The Hartree–Fock weight in CaN, from energy moments

CaN has a bond of 2.09 Å, with z pointing from Ca to N. Ĥ is the Coulomb Hamiltonian of 7 electrons (20 more are frozen) in 8 orbitals: 7σ² 3π³ 8σ² of Hartree–Fock (ROHF) in cc-pVTZ, and the 4 virtual combinations closest to the ANO-RCC-MB space. Its rounded integrals define a finite-basis problem, not the continuum one. Energies are in mEh, with totals counted from E(ROHF) = −731.062 Eh. The spin-averaged Fock levels are 7σ −796 (88% on N), 3π −242/−45, 8σ −226 (78% on N), 9σ 11 (81% on Ca), 4π 92/102 and 10σ 200 (88% on Ca). Percentages are uncertified weights of orbitals on atoms and, below, of vectors in excitations i → a of the ROHF determinant (only the largest are listed).

ψ is the lowest of 588 ²B₂ states (in C₂v), with energy E₀. Bound w = |⟨Φ|ψ⟩|², for the ROHF determinant Φ, from its Lanczos coefficients a_k (diagonal) and b_k, which encode its energy moments, and a sharp floor under the second level. Bounds are rounded outwards. Widths are taken from the printed bounds; other table entries, intermediate steps and diagnostics use unrounded values.

As exceptions, (V/D)², the share of the variance and the share of the slack come from the printed numbers.

The second ²B₂ level (67% 8σ → 9σ), rounded down, is β = −10. A verified Cholesky factorization of Ĥ − β plus a rank-one term proves that only ψ lies below it (this step needs the whole matrix, and is not timed below). So w is Φ's whole weight below −10. These are the heaviest excitations in ψ, each with the norm V and mean energy D of its part of ĤΦ, and the first-order weight (V/D)² (all uncertified):
excitation | coupling V | energy D | (V/D)² | weight in ψ
8σ → 9σ | 13 | 17 | 0.58 | 0.18
8σ² → 9σ² | 88 | 325 | 0.073 | 0.10
3π 8σ → 9σ 4π | 89 | 554 | 0.026 | 0.027
3π 8σ² → 9σ² 4π | 0 | – | 0 | 0.0062
8σ² → 9σ 10σ | 16 | 393 | 0.0017 | 0.0055

Their V² make up 56% of the variance, b₁² = 169.02². As the mean a₁ = 0 lies above β = −10, two moments allow w = 0. Next, a₂ = 866.15, so the Ritz values are 433.075 ∓ √(433.075² + 169.02²) = −31.81 and 897.96. As E₀ is below the first, averaging (Ĥ − 897.96)² in Φ gives w ≤ (169.02² + 897.96²)/929.77² ≈ 0.966 (Gauss). For the other side, the pivots of the Lanczos matrix minus β start from d₁ = 10, with d₂ = 866.15 + 10 − 169.02²/10 = −1980.6. Closing the chain with a* = β + b₂²/d₂ = −10 + 732.75²/(−1980.6) = −281.1 makes β an eigenvalue, with the levels −646.7, −10 and 1241.7 (Gauss–Radau) and the lowest eigenvector (1, −3.8260, 7.6686). No spectrum with these moments has less weight below β (Chebyshev–Markov–Stieltjes), so w ≥ 1/(1 + 3.8260² + 7.6686²) ≈ 0.013.

Repeating this for 10 steps (2 ms to find a_k and b_k), the lowest levels also enclose E₀ (Lehmann, Ritz). The last column uses the uncertified w = 0.6634:
k | a_k | b_k | d_k | a* | E₀ ≥ | E₀ ≤ | w ≥ | w ≤ | width/(1 − w)
1 | 0 | 169 | 10 | 2847 | none | 0 | 0 | 1 | 3.0
2 | 866 | 733 | −1981 | −281 | −646.7 | −31.8 | 0.013 | 0.966 | 2.8
3 | 1863 | 1227 | 2144 | 692 | −256.1 | −45.3 | 0.066 | 0.924 | 2.5
4 | 2943 | 1654 | 2251 | 1205 | −156.5 | −52.9 | 0.153 | 0.886 | 2.2
5 | 3743 | 2007 | 2538 | 1576 | −115.3 | −57.4 | 0.259 | 0.857 | 1.8
6 | 4174 | 2117 | 2598 | 1715 | −94.5 | −60.2 | 0.367 | 0.834 | 1.4
7 | 4195 | 1859 | 2479 | 1383 | −81.6 | −62.2 | 0.482 | 0.815 | 0.99
8 | 2876 | 1366 | 1492 | 1241 | −75.6 | −63.8 | 0.558 | 0.796 | 0.71
9 | 2664 | 1519 | 1423 | 1611 | −73.1 | −65.1 | 0.599 | 0.779 | 0.53
10 | 2988 | 1499 | 1377 | 1622 | −71.8 | −66.2 | 0.623 | 0.760 | 0.41

At k = 3, 70% of the slack is in the lower bound, whose spectrum puts 0.90 at −10. The true second level has 0.16, and the heaviest excited levels have 0.16 at −9 (67% 8σ → 9σ), 0.042 at 163 (43% 3π → 4π) and 0.023 at 198 (45% 3π 8σ → 9σ 4π), uncertified. Lowering β to −40 or −58 would leave w ≥ 0 or 0. Knowing E₀ = −70.00 would give Gordon's w ≤ 1/(1 + (70.00/169.02)²) ≈ 0.854, and then [0.324, 0.794] at k = 2, [0.490, 0.764] at k = 3 and [0.570, 0.744] at k = 4.

Varying Ca–N, with new orbitals each time:
Ca–N | b₁ | a₂ | b₂ | β | w ≥ (Cantelli) | w at k = 2 | w later | heaviest excitation
1.80 Å | 118 | 995 | 672 | 20 | 0.027 | [0.165, 0.987] | [0.8086, 0.8134] at k = 18 | 12% 8σ → 9σ
2.09 Å | 169 | 866 | 733 | −10 | none | [0.013, 0.966] | [0.656, 0.693] at k = 14 | 18% 8σ → 9σ
2.40 Å | 199 | 712 | 591 | −30 | none | [0.006, 0.937] | [0.6044, 0.6077] at k = 19 | 13% 8σ² → 9σ²
2.80 Å | 177 | 784 | 486 | −41 | none | [0, 0.956] | [0.3466, 0.3536] at k = 20 | 16% 3π 8σ → 9σ 4π
3.30 Å | 164 | 857 | 426 | −49 | none | [0, 0.967] | [0.076, 0.092] at k = 20 | 36% 3π 8σ → 4π 10σ

So w falls at each step from 1.80 Å to 3.30 Å.